24 strictly correlated electrons in a harmonic dot

In the continuous plane, 24 electrons have the angle-averaged density ρ of oscillator orbitals of unit length. By radial nodes and angular momentum, the occupations are 2 in (0, 0), 4 in (0, 1), 2 in (1, 0), 4 in (0, 2), 4 in (1, 1), 4 in (0, 3), 2 in (2, 0) and 2 in (1, 2). Pairs at distance d repel with w = 1/d. V is the least mean repulsion of any plan, a joint distribution of the 24 positions with density ρ.

Bounds on V and on integrals are rounded outwards (lower ones down, upper ones up), and percentages come from the printed numbers unless stated otherwise. The tangent's constant term is rounded down.

For a closed-form bound, project each position stereographically to a unit vector X in three dimensions, with r = 1.4 on the equator. Then 1/d = cc′/|X − X′| for c² = 2.8/(1.96 + r²). By its tangent in |X − X′|² near 1.45², 1/|X − X′| is at least 0.7064 + 0.328 X·X′. The pair sums are squares of Σc and ΣcX less self-terms, and a mean square is at least the squared mean. With ∫ρc ≥ 19.02, ∫ρc² ≤ 15.95 and |∫ρcX| ≥ 0.64, this gives V ≥ ½[0.7064(19.02² − 15.95) + 0.328(0.64² − 15.95)] ≥ 119.

Upper bounds. The mean number N(r) within r is 1, 2, … at r = 0.424, 0.615, 0.766, 0.894, 1.01, 1.11, 1.21, 1.30, 1.40, 1.49, 1.58, 1.67, 1.76, 1.85, 1.94, 2.03, 2.12, 2.22, 2.32, 2.43, 2.55, 2.71, 2.93. Cut ρ into 2400 thin annuli of equal weight, deal them into 100 equally likely configurations, optimize each one's angles and rotate it at random. Placing electrons at N(r) = t, 1 + t, 2 + t, … for 0 < t < 1 gives V ≤ 144.516, the zigzag t, 2 − t, 2 + t, 4 − t, 4 + t, … gives 144.353, and annealing the deal gives 144.190 (13 s).

Lower bounds. Suppose w ≥ g = u(r) + u(r′) + Σ_{l≤L} K_l(r, r′) cos lθ at all radii and mutual angles θ, where each kernel K_l is positive semidefinite. Summed over all pairs and self-pairs, its term is a sum of squared multipole moments, which average at least those of ρ (zero for l > 0). So V ≥ 23∫ρu + ½∬ρρK₀ − ½Σ∫ρK_l(r, r). A semidefinite program finds g in 22 radial splines, and interval arithmetic checks it everywhere, lowering it slightly where needed. Gaps to the best plan are relative to its repulsion:
L | unknowns | V ≥ | gap | time | g at r = r′ = 1.7
0 | 253 | 93.095 | 35% | 5 s | 0.294
1 | 506 | 121.105 | 16% | 7 s | 0.416 + 0.193 cos θ
2 | 759 | 132.768 | 7.9% | 7 s | 0.489 + 0.300 cos θ + 0.106 cos 2θ
3 | 1012 | 138.393 | 4.0% | 10 s | 0.539 + 0.374 cos θ + 0.166 cos 2θ + 0.062 cos 3θ
4 | 1265 | 141.260 | 2.0% | 13 s | 0.575 + 0.431 cos θ + 0.216 cos 2θ + 0.104 cos 3θ + 0.038 cos 4θ
6 | 1771 | 143.510 | 0.47% | 20 s | 0.622 + 0.509 cos θ + 0.280 cos 2θ + 0.157 cos 3θ + 0.084 cos 4θ + 0.041 cos 5θ + 0.015 cos 6θ
8 | 2277 | 144.009 | 0.13% | 30 s | 0.646 + 0.551 cos θ + 0.316 cos 2θ + 0.188 cos 3θ + 0.111 cos 4θ + 0.062 cos 5θ + 0.031 cos 6θ + 0.014 cos 7θ + 0.004 cos 8θ
12 | 3289 | 144.070 | 0.083% | 56 s | 0.653 + 0.562 cos θ + 0.326 cos 2θ + 0.198 cos 3θ + 0.119 cos 4θ + 0.069 cos 5θ + 0.037 cos 6θ + 0.019 cos 7θ + 0.008 cos 8θ + 0.003 cos 9θ + 0.001 cos 10θ
Terms of g under 0.0005 in size are left out.

So 144.070 ≤ V ≤ 144.190. What follows is uncertified. In the best plan, multipole fluctuations account for 5% of the unrounded gap (l = 1), 4% (l = 2), 4% (l = 3), 3% (l = 4), 2% (l = 5) and 4% (l = 6). The rest is any other l, w − g on the plan's pairs, and discretization.

The bound's derivative approximates the Kantorovich potential v = δV/δρ; a trap −v would balance the repulsion. The last three columns are averages over the best plan, for an electron at r and for the count within r:
r | N(r) | ρ | v − v(3.3) | r² × outward force | distance to nearest neighbour | count's variance
0.18 | 0.19 | 1.9 | 9.75 | 0.02 | 0.83 | 0.2
0.32 | 0.59 | 1.8 | 9.62 | 0.12 | 0.80 | 0.2
0.78 | 3.10 | 1.5 | 8.77 | 1.51 | 0.80 | 0.1
1.1 | 5.89 | 1.4 | 7.86 | 3.84 | 0.85 | 0.8
1.3 | 7.96 | 1.3 | 7.19 | 6.05 | 0.86 | 0.8
1.6 | 11.26 | 1.1 | 6.04 | 10.33 | 0.89 | 0.6
1.8 | 13.48 | 0.98 | 5.22 | 13.66 | 0.92 | 0.5
2 | 15.70 | 0.87 | 4.37 | 17.04 | 0.99 | 0.6
2.2 | 17.84 | 0.75 | 3.54 | 19.97 | 1.0 | 0.4
2.5 | 20.60 | 0.50 | 2.36 | 22.85 | 1.1 | 1.1
3.1 | 23.45 | 0.11 | 0.491 | 25.23 | 1.4 | 0.2
3.3 | 23.76 | 0.050 | 0 | 25.27 | 1.6 | 0.2

How closely the rounded series for g follow w at r = r′ = 1.7 (rounded and not yet lowered, they can slightly exceed it):
θ | w | L = 1 | L = 2 | L = 4 | L = 12
15° | 2.253 | 0.602 | 0.871 | 1.271 | 1.684
30° | 1.136 | 0.583 | 0.802 | 1.037 | 1.126
45° | 0.769 | 0.552 | 0.701 | 0.768 | 0.766
60° | 0.588 | 0.513 | 0.586 | 0.560 | 0.587
75° | 0.483 | 0.466 | 0.475 | 0.445 | 0.483
90° | 0.416 | 0.416 | 0.383 | 0.397 | 0.416
105° | 0.371 | 0.366 | 0.320 | 0.369 | 0.371
120° | 0.340 | 0.320 | 0.286 | 0.337 | 0.339
150° | 0.304 | 0.249 | 0.282 | 0.291 | 0.306
180° | 0.294 | 0.223 | 0.295 | 0.294 | 0.293

Each program's dual is a relaxed pair distribution. In any plan 24 + 2⟨Σ_{i<j} cos lθ⟩ is a mean square, but these distributions need to keep it nonnegative only for l ≤ L:
l | L = 1 | L = 2 | L = 4 | L = 12 | plan
1 | 0.1 | 0.2 | 0.1 | 0.3 | 0.3
2 | −519 | 0.4 | 0.6 | 0.5 | 0.5
3 | 91 | −505 | 2.8 | 0.7 | 1.3
4 | 548 | 106 | 0.7 | 7 | 5
5 | −84 | 67 | −436 | 4 | 4
6 | −471 | 510 | 136 | 2.2 | 4